4-state Potts model on the honeycomb lattice, with J₁, J₂, J₃, J₄ and J₅

The infinite honeycomb lattice consists of the integer points (x, y) with x − y not divisible by 3, with metric R² = x² + xy + y². Each site has one of 4 colours s, and H = Σ J δ(sᵢ, sⱼ), counting each pair once, with couplings labelled by symmetry class.

class | R² | example | pairs per site
1 | 1 | (1,0) to (0,1) | 3/2
2 | 3 | (2,0) to (0,1) | 3
3 | 4 | (−1,0) to (1,0) | 3/2
4 | 7 | (−2,0) to (0,1) | 3
5 | 9 | (−2,0) to (1,0) | 3

Bound the ground-state energy per site, E₀, for (J₁, J₂, J₃, J₄, J₅) = (8, 1, −2, −1, −1), (4, −3, −1, 2, 2), (−5, 1, 1, 1, −1), (8, 9, 7, −7, 2), (6, 1, 1, −1, 1) and (20, 4, 9, 1, 2).

With spatial averages P = ⟨δ(sᵢ, sⱼ)⟩, the energy per site is E = (3/2)J₁P₁ + 3J₂P₂ + (3/2)J₃P₃ + 3J₄P₄ + 3J₅P₅. An inequality that holds in every state of a small cluster can be averaged over all the cluster's symmetry images. That makes it a linear constraint on these moments in any configuration, periodic or not. Below, a, b, c, … are the values on a cluster's sites, in order, and brackets give the classes of their pairs. Each step adds a constraint that the last optimum violates, and minimizes E again. The steps were picked from a wider search, with the final certificate known.

For (8, 1, −2, −1, −1), E = 12P₁ + 3P₂ − 3P₃ − 3P₄ − 3P₅. Term by term, E ≥ −9 at the moments (P₁, P₂, P₃, P₄, P₅) = (0, 0, 1, 1, 1).
On the right triangle a (−1,0), b (1,0), c (0,2) [bc in class 2; ab in 3; ac in 4], weights −1, 1, 1 give ⟨Σ N²⟩ = 3 + 2P₂ − 2P₃ − 2P₄ ≥ 1, or L₁ = 1 + P₂ − P₃ − P₄ ≥ 0. Here N is the total weight of the sites of one colour, and 4 integers with a given sum have the least Σ N² when as equal as possible. It was −1 at the last optimum; now linear programming gives E ≥ −6 at (0, 0, 1, 0, 1).
On the straight row a (−1,0), b (1,0), c (2,0) [bc in 1; ab in 3; ac in 5], weights −1, 1, 1 give ⟨Σ N²⟩ = 3 + 2P₁ − 2P₃ − 2P₅ ≥ 1, or L₂ = 1 + P₁ − P₃ − P₅ ≥ 0. It was −1, but (0, 0, 0, 1, 1) still reaches −6.
On (1,0), (3,1), (0,2) [ac in 2; ab, bc in 4], weights 1, −1, 1 give ⟨Σ N²⟩ = 3 + 2P₂ − 4P₄ ≥ 1, or L₃ = 1 + P₂ − 2P₄ ≥ 0. It was −1; now E ≥ −9/2 at (0, 0, 1/2, 1/2, 1/2).
On a (1,0), b (0,1), c (3,1), d (0,2) [ab, bd in 1; ad in 2; ac, cd in 4; bc in 5], weights 1, 1, −1, 1 give ⟨Σ N²⟩ = 4 + 4P₁ + 2P₂ − 4P₄ − 2P₅ ≥ 1+1, or L₄ = 1 + 2P₁ + P₂ − 2P₄ − P₅ ≥ 0. It was −1/2; now E ≥ −4 at (0, 0, 2/3, 1/3, 1/3).
The certificate is E + 4 = L₁ + 2L₂ + L₄ + 8P₁ + P₂, in which no term is negative. From above, a search of periodic cells suggests colour 1 where 4x − y ≡ 1, 11 mod 12; colour 2 for 2, 4; colour 3 for 5, 7; otherwise colour 4 (8-site cell). Per cell 0 of 12, 0 of 24, 8 of 12, 8 of 24 and 8 of 24 pairs are alike, which matches the optimum, so E₀ = −4.
Relative to the ordering energy (a uniformly random configuration’s energy minus this one’s), 3/2 + 4 = 11/2, the gap went 91%, 36%, 36%, 9.1%, 0, and dropping one constraint reopens it to 9.1% (L₁), 36% (L₂) or 9.1% (L₄). For general couplings the multipliers are 2J₅ − J₃ − J₄ on L₁, (2J₄ − J₃ − 4J₅)/2 on L₂, (J₃ − 2J₄ − 2J₅)/2 on L₄, (3J₁ − J₃ + 2J₄ + 8J₅)/2 on P₁ and (6J₂ + J₃ + 4J₄ − 2J₅)/2 on P₂. Varying J₅ alone, the proof holds for −3/2 ≤ J₅ ≤ 0. Above 0 the structure is beaten by colour 1 at (0,1), (2,1); colour 2 at (3,1), (1,3); colour 3 at (2,0), (0,2); otherwise colour 4, with periods (2,2), (−2,4) (8-site 2×2 cell), with moments (0, 0, 1, 0, 0).

For (4, −3, −1, 2, 2), E = 6P₁ − 9P₂ − (3/2)P₃ + 6P₄ + 6P₅. With L₁ to L₄, E ≥ −21/2 at (0, 1, 1, 0, 0).
On (−1,0), (2,0), (0,1) [ac, bc in 2; ab in 5], weights 1, 1, −1 give ⟨Σ N²⟩ = 3 − 4P₂ + 2P₅ ≥ 1, or L₅ = 1 − 2P₂ + P₅ ≥ 0. It was −1; now E ≥ −6 at (0, 1/2, 1, 0, 0).
On (−1,0), (1,0), (0,1) [bc in 1; ac in 2; ab in 3], weights −1, 1, 1 give ⟨Σ N²⟩ = 3 + 2P₁ − 2P₂ − 2P₃ ≥ 1, or L₆ = 1 + P₁ − P₂ − P₃ ≥ 0. It was −1/2; now E ≥ −21/4 at (0, 1/2, 1/2, 0, 0).
On the centred triangle a (−1,0), b (2,0), c (0,1), d (−1,3) [ac, bc, cd in 2; ab, ad, bd in 5], weights 1, 1, −1, 1 give ⟨Σ N²⟩ = 4 − 6P₂ + 6P₅ ≥ 1+1, or L₇ = 1 − 3P₂ + 3P₅ ≥ 0. It was −1/2; now E ≥ −9/2 at (0, 2/3, 1/3, 0, 1/3).
On a (0,−1), b (−2,0), c (1,0), d (0,1) [cd in 1; ab, ac in 2; ad in 3; bd in 4; bc in 5], weights −1, 1, 1, 1 give ⟨Σ N²⟩ = 4 + 2P₁ − 4P₂ − 2P₃ + 2P₄ + 2P₅ ≥ 1+1, or L₈ = 1 + P₁ − 2P₂ − P₃ + P₄ + P₅ ≥ 0. It was −1/3; now E ≥ −4 at (0, 2/3, 0, 0, 1/3).
The certificate is E + 4 = (3/2)L₅ + L₇ + (3/2)L₈ + (9/2)P₁ + (9/2)P₄. Take colour 1 where x − y ≡ 1, 4 mod 12; colour 2 for 7, 10; colour 3 for 2, 11; otherwise colour 4 (8-site cell). Per cell 0 of 12, 16 of 24, 0 of 12, 0 of 24 and 8 of 24 pairs are alike, which matches the optimum, so E₀ = −4.
Relative to the ordering energy, 15/8 + 4 = 47/8, the gap went 111%, 34%, 21%, 8.5%, 0, and dropping one constraint reopens it to 8.5% (L₇) or 8.5% (L₈). Dropping just L₅ costs nothing. As P₂ = 2/3 − L₅ + (1/3)L₇, any configuration within ε of E₀ has 2/3 − (2/3)ε ≤ P₂ ≤ 2/3 + (1/3)ε.

For (−5, 1, 1, 1, −1), E = −(15/2)P₁ + 3P₂ + (3/2)P₃ + 3P₄ − 3P₅. With L₁ to L₈, E ≥ −21/2 at (1, 0, 0, 0, 1).
On (1,0), (2,0), (0,1) [ab, ac in 1; bc in 2], weights −1, 1, 1 give ⟨Σ N²⟩ = 3 − 4P₁ + 2P₂ ≥ 1, or L₉ = 1 − 2P₁ + P₂ ≥ 0. It was −1; now E ≥ −15/2 at (1, 1, 0, 0, 1).
On (−2,0), (1,0), (0,1) [bc in 1; ac in 4; ab in 5], weights 1, −1, 1 give ⟨Σ N²⟩ = 3 − 2P₁ + 2P₄ − 2P₅ ≥ 1, or L₁₀ = 1 − P₁ + P₄ − P₅ ≥ 0. It was −1; now E ≥ −21/4 at (1/2, 0, 0, 0, 1/2).
On the sites of L₄, weights 1, −1, 1, 1 give ⟨Σ N²⟩ = 4 − 4P₁ + 2P₂ + 4P₄ − 2P₅ ≥ 1+1, or L₁₁ = 1 − 2P₁ + P₂ + 2P₄ − P₅ ≥ 0. It was −1/2, but (1/2, 0, 0, 1/2, 1) still reaches −21/4.
On the sites of L₂, weights 1, 1, −1 give ⟨Σ N²⟩ = 3 − 2P₁ + 2P₃ − 2P₅ ≥ 1, or L₁₂ = 1 − P₁ + P₃ − P₅ ≥ 0. It was −1/2; now E ≥ −9/2 at (5/6, 2/3, 1/6, 1/6, 1/3).
The certificate is E + 9/2 = (3/2)L₉ + (3/2)L₁₁ + (3/2)L₁₂. Take colour 1 where y ≡ 0, 1 mod 4; otherwise colour 2 (8-site cell). Per cell 8 of 12, 8 of 24, 4 of 12, 8 of 24 and 16 of 24 pairs are alike, and the moments are (2/3, 1/3, 1/3, 1/3, 2/3), so E₀ = −9/2.
Relative to the ordering energy, −3/4 + 9/2 = 15/4, the gap went 160%, 80%, 20%, 20%, 0, and dropping one constraint reopens it to 40% (L₉), 20% (L₁₁) or 20% (L₁₂). The simpler choice of colour 1 at (1,0), (0,1); colour 2 at (2,0), (2,1); otherwise colour 3, with periods (3,0), (0,3) (6-site √3×√3 cell) has moments (1/3, 0, 1/3, 1/3, 1), so the certificate's nonzero term is L₉ = 1/3, and it lies (3/2)·(1/3) = 1/2 above the lower bound.

For (8, 9, 7, −7, 2), E = 12P₁ + 27P₂ + (21/2)P₃ − 21P₄ + 6P₅. With L₁ to L₁₂, E ≥ −21/2 at (0, 0, 0, 1/2, 0).
On a (1,−1), b (−1,0), c (1,0), d (2,0), e (0,1) [ac, cd, ce in 1; ab, ad, ae, be, de in 2; bc in 3; bd in 5], unit weights give ⟨Σ N²⟩ = 5 + 6P₁ + 10P₂ + 2P₃ + 2P₅ ≥ 4+1+1+1, or L₁₃ = −1 + 3P₁ + 5P₂ + P₃ + P₅ ≥ 0. It was −1; now E ≥ −36/5 at (0, 1/5, 0, 3/5, 0).
On a (1,0), b (2,0), c (3,1), d (0,2) [ab in 1; ad, bc in 2; bd in 3; ac, cd in 4], weights 1, 1, −1, 1 give ⟨Σ N²⟩ = 4 + 2P₁ + 2P₃ − 4P₄ ≥ 1+1, or L₁₄ = 1 + P₁ + P₃ − 2P₄ ≥ 0. It was −1/5; now E ≥ −111/16 at (1/8, 1/8, 0, 9/16, 0).
On the regular hexagon a (1,0), b (2,0), c (0,1), d (2,1), e (0,2), f (1,2) [ab, ac, bd, ce, df, ef in 1; ad, ae, bc, bf, cf, de in 2; af, be, cd in 3], unit weights give ⟨Σ N²⟩ = 6 + 12P₁ + 12P₂ + 6P₃ ≥ 4+4+1+1, or L₁₅ = −2 + 6P₁ + 6P₂ + 3P₃ ≥ 0. It was −1/2; now E ≥ −13/2 at (1/3, 0, 0, 1/2, 0).
On a (0,−1), b (1,0), c (2,0), d (−1,1) [bc in 1; ab, ad, bd in 2; ac, cd in 4], weights 1, 1, −1, 1 give ⟨Σ N²⟩ = 4 − 2P₁ + 6P₂ − 4P₄ ≥ 1+1, or L₁₆ = 1 − P₁ + 3P₂ − 2P₄ ≥ 0. It was −1/3; now E ≥ −6 at (2/9, 1/9, 0, 5/9, 0).
The certificate is E + 6 = 9L₃ + (9/4)L₁₅ + (3/2)L₁₆ + (15/4)P₃ + 6P₅. Take colour 1 at (0,−4), (5,0), (−1,1), (0,1), (1,2), (1,3); colour 2 at (0,−1), (1,0), (2,0), (−4,1), (3,1), (1,5); colour 3 at (1,−1), (−4,0), (2,1), (0,4), (0,5), (1,6); otherwise colour 4, with periods (3,3), (6,−6) (24-site cell). Per cell 8 of 36, 8 of 72, 0 of 36, 40 of 72 and 0 of 72 pairs are alike, which matches the optimum, so E₀ = −6.
Relative to the ordering energy, 69/8 + 6 = 117/8, the gap went 31%, 8.2%, 6.4%, 3.4%, 0, and dropping one constraint reopens it to 5.2% (L₃), 6.4% (L₁₅) or 3.4% (L₁₆). For general couplings the multipliers are (J₁ − 2J₂ − 4J₄)/2 on L₃, (2J₁ + 2J₂ + J₄)/12 on L₁₅, (2J₂ + J₄ − J₁)/2 on L₁₆, (6J₃ − 2J₁ − 2J₂ − J₄)/4 on P₃ and 3J₅ on P₅. Varying J₅ alone, the proof holds for J₅ ≥ 0.

For (6, 1, 1, −1, 1), E = 9P₁ + 3P₂ + (3/2)P₃ − 3P₄ + 3P₅. With L₁ to L₁₆, E ≥ −5/6 at (0, 2/9, 2/9, 11/18, 0).
The certificate is E + 5/6 = L₃ + (1/2)L₁₄ + (1/3)L₁₅ + (13/2)P₁ + 3P₅. Take colour 1 where 4x − y ≡ 1, 8 mod 18; colour 2 for 10, 17; colour 3 for 5, 7, 14, 16; otherwise colour 4 (12-site cell). Per cell 0 of 18, 8 of 36, 4 of 18, 22 of 36 and 0 of 36 pairs are alike, which matches the optimum, so E₀ = −5/6.
Relative to the ordering energy, 27/8 + 5/6 = 101/24, dropping one constraint reopens the gap to 4.0% (L₁₄) or 4.0% (L₁₅). Dropping just L₃ costs nothing. As P₄ = 11/18 − (1/3)L₃ − (1/6)L₁₄ + (1/18)L₁₅ − (1/6)P₁, any configuration within ε of E₀ has 11/18 − (1/3)ε ≤ P₄ ≤ 11/18 + (1/6)ε.

For (20, 4, 9, 1, 2), E = 30P₁ + 12P₂ + (27/2)P₃ + 3P₄ + 6P₅. With L₁ to L₁₆, E ≥ 4 at (0, 1/3, 0, 0, 0).
On a (−1,0), b (1,0), c (2,0), d (0,2), e (−1,3) [bc, de in 1; bd in 2; ab, cd in 3; ad, be in 4; ac, ae, ce in 5], unit weights give ⟨Σ N²⟩ = 5 + 4P₁ + 2P₂ + 4P₃ + 4P₄ + 6P₅ ≥ 4+1+1+1, or L₁₇ = −1 + 2P₁ + P₂ + 2P₃ + 2P₄ + 3P₅ ≥ 0. It was −2/3; now E ≥ 5 at (0, 1/3, 0, 1/3, 0).
The certificate is E − 5 = (7/4)L₁₅ + (3/2)L₁₇ + (33/2)P₁ + (21/4)P₃ + (3/2)P₅. Take colour 1 where x − y ≡ 1, 8 mod 12; colour 2 for 5, 10; colour 3 for 2, 7; otherwise colour 4 (8-site cell). Per cell 0 of 12, 8 of 24, 0 of 12, 8 of 24 and 0 of 24 pairs are alike, which matches the optimum, so E₀ = 5.
Relative to the ordering energy, 129/8 − 5 = 89/8, the gap went 9.0%, 0, and dropping one constraint reopens it to 14% (L₁₅) or 9.0% (L₁₇). The simpler choice of colour 1 where x − y ≡ 2 mod 6; colour 2 for 1; colour 3 for 5; otherwise colour 4 (4-site cell) has moments (0, 1/3, 0, 0, 1/3), so the certificate's nonzero terms are L₁₇ = 1/3 and P₅ = 1/3, and it lies (3/2)·(1/3) + (3/2)·(1/3) = 1 above the lower bound.

The searches whose results were kept took 0.3 s.